The one-dimensional soft-Coulomb model of H₅⁺

Four electrons on a continuous line repel by w(r) = 1/√(r² + 1), in atomic units. Fixed nuclei of charges 1, 1, 1, 1 and 1 at x = −6, −2, 2, 3.5 and 6 attract each with v(x) = −1/√((x + 6)² + 1) − 1/√((x + 2)² + 1) − 1/√((x − 2)² + 1) − 1/√((x − 3.5)² + 1) − 1/√((x − 6)² + 1). E is the lowest singlet, and E′ the lowest triplet. Nuclear repulsion is not included.

Bounds, including those on v, orbital energies and Onsager's cost, are rounded outwards (lower ones down, upper ones up). Gaps and the percentage recovered come from the printed numbers.

Cutting the line at ±15 with Neumann conditions can only lower E, and v ≥ −0.381 outside. With one, two, three or four electrons out there, their repulsion dropped and the rest bounded as below, the energy is at least −4.504 − 0.381 = −4.885, −3.393 − 2 × 0.381 = −4.155, −1.996 − 3 × 0.381 = −3.139 or −4 × 0.381 = −1.524. So a lower bound for |x| < 15 holds on the whole line, up to −4.885.

At the nuclei, v(−6) = −1 − 1/√17 − 1/√65 − 1/√91.25 − 1/√145 = −1.554, v(−2) = −1/√17 − 1 − 1/√17 − 1/√31.25 − 1/√65 = −1.788, v(2) = −1/√65 − 1/√17 − 1 − 1/√3.25 − 1/√17 = −2.164, v(3.5) = −1/√91.25 − 1/√31.25 − 1/√3.25 − 1 − 1/√7.25 = −2.210 and v(6) = −1/√145 − 1/√65 − 1/√17 − 1/√7.25 − 1 = −1.821. Inside the cuts, orbitals 1 to 5 have energies of at least −1.996, −1.618, −1.493, −1.299, −1.215. Dropping w gives E ≥ −2 × 1.996 − 2 × 1.618 = −7.228.

Onsager: w is positive definite, so the four electrons with countercharges 0.6, 0.8, 0.7, 0.8 and 0.6 at −6, −2, 2, 3.5 and 6 have energy ≥ 0, self-terms included. In place of their repulsion, v becomes −0.4/√((x + 6)² + 1) − 0.2/√((x + 2)² + 1) − 0.3/√((x − 2)² + 1) − 0.2/√((x − 3.5)² + 1) − 0.4/√((x − 6)² + 1), at a cost of ½(4 + 0.6² + 0.8² + 0.7² + 0.8² + 0.6²)w(0) + 0.56w(1.5) + 0.48w(2.5) + 1.46w(4) + 0.64w(5.5) + 0.9w(8) + 0.48w(9.5) + 0.36w(12) ≤ 4.395. The new levels inside the cuts give E ≥ −2 × 0.523 − 2 × 0.407 − 4.395 = −6.255, recovering 49% of w's effect (about 1.98).

A preliminary trial state gives E ≤ −5.23. Bazley's inequality w ≥ P[P(w + c)⁻¹P]⁻¹P − c holds for any projection P and shift c > 0. If P keeps the orbital products with energy under the cutoff −5.23 + 6c, all others stay at or above −5.23, and a finite matrix gives the bound. Projected singly, the pairs in the orbitals (1,1,2,2), even or odd under exchange, would trade means for harmonic means:
pair | number | ⟨w⟩ | 1/⟨1/(w + 0.05)⟩ − 0.05
(1,1) even | 1 | 0.680 | 0.594
(1,2) odd | 3 | 0.471 − 0.099 ≈ 0.372 | 0.323
(1,2) even | 1 | 0.471 + 0.099 ≈ 0.570 | 0.454
(2,2) even | 1 | 0.459 | 0.321
First order is about −7.228 + 0.680 + 3 × 0.372 + 0.570 + 0.459 ≈ −4.403. The cutoff −4.93 keeps 332 singlets and gives −5.254. The best trial state's main configurations in the first eight orbitals have these uncertified weights.
orbitals | energy | in that matrix's lowest state | in the best trial state
(1,1,2,4) | −2 × 1.996 − 1.618 − 1.299 = −6.909 | 0.1687 | 0.1618
(1,1,3,4) | −2 × 1.996 − 1.493 − 1.299 = −6.784 | 0.1486 | 0.1484
(1,1,2,5) | −2 × 1.996 − 1.618 − 1.215 = −6.825 | 0.1185 | 0.1146
(1,1,3,5) | −2 × 1.996 − 1.493 − 1.215 = −6.700 | 0.0904 | 0.0917
(1,1,2,3) | −2 × 1.996 − 1.618 − 1.493 = −7.103 | 0.0948 | 0.0908
(1,2,3,5) | −1.996 − 1.618 − 1.493 − 1.215 = −6.322 | 0.0621 | 0.0645
(1,2,3,4) | −1.996 − 1.618 − 1.493 − 1.299 = −6.406 | 0.0459 | 0.0479
all others | – | 0.2710 | 0.2803

Rayleigh–Ritz with walls at ±15 gives upper bounds, and gaps are relative to w's effect, 1.98.
c | cutoff | Neumann states | lower | upper | gap | time
0.05 | −4.93 | 332 | −5.2534 | −5.2477 | 0.29% | 0.16 s
0.2 | −4.03 | 1137 | −5.2507 | −5.2488 | 0.096% | 0.84 s
At the fixed cutoff −4.93, c = 0.0025 gives −5.2541, c = 0.025 gives −5.2537, c = 0.05 gives −5.2534 and c = 0.055 gives only the omitted states' −4.93 − 6 × 0.055 = −5.26. Altogether −5.2507 ≤ E ≤ −5.2488.

The same method encloses the other state.
state | bound without w (inside the cuts) | main orbitals and weight | lower | upper | minus E
lowest triplet | −7.103 | (1,1,3,5), 20% | −5.2354 | −5.2333 | [0.0134, 0.0174]

Moving the five nuclei gives:
spacings | nuclear repulsion | that plus E | E′ − E
3, 3, 0.5, 1.5 | 3.4401 | [−2.9090, −2.9045] | [0.0527, 0.0641]
3.5, 3.5, 1, 2 | 2.7539 | [−2.9848, −2.9806] | [0.0241, 0.0349]
4, 4, 1.5, 2.5 | 2.26838 | [−2.9824, −2.9804] | [0.0134, 0.0174]
4.5, 4.5, 2, 3 | 1.9224 | [−2.9467, −2.9435] | [0.0043, 0.0111]
5.5, 5.5, 3, 4 | 1.4718 | [−2.85465, −2.85382] | [0.00022, 0.00294]
So along this path the total has a local minimum between (3, 3, 0.5, 1.5) and (4.5, 4.5, 2, 3).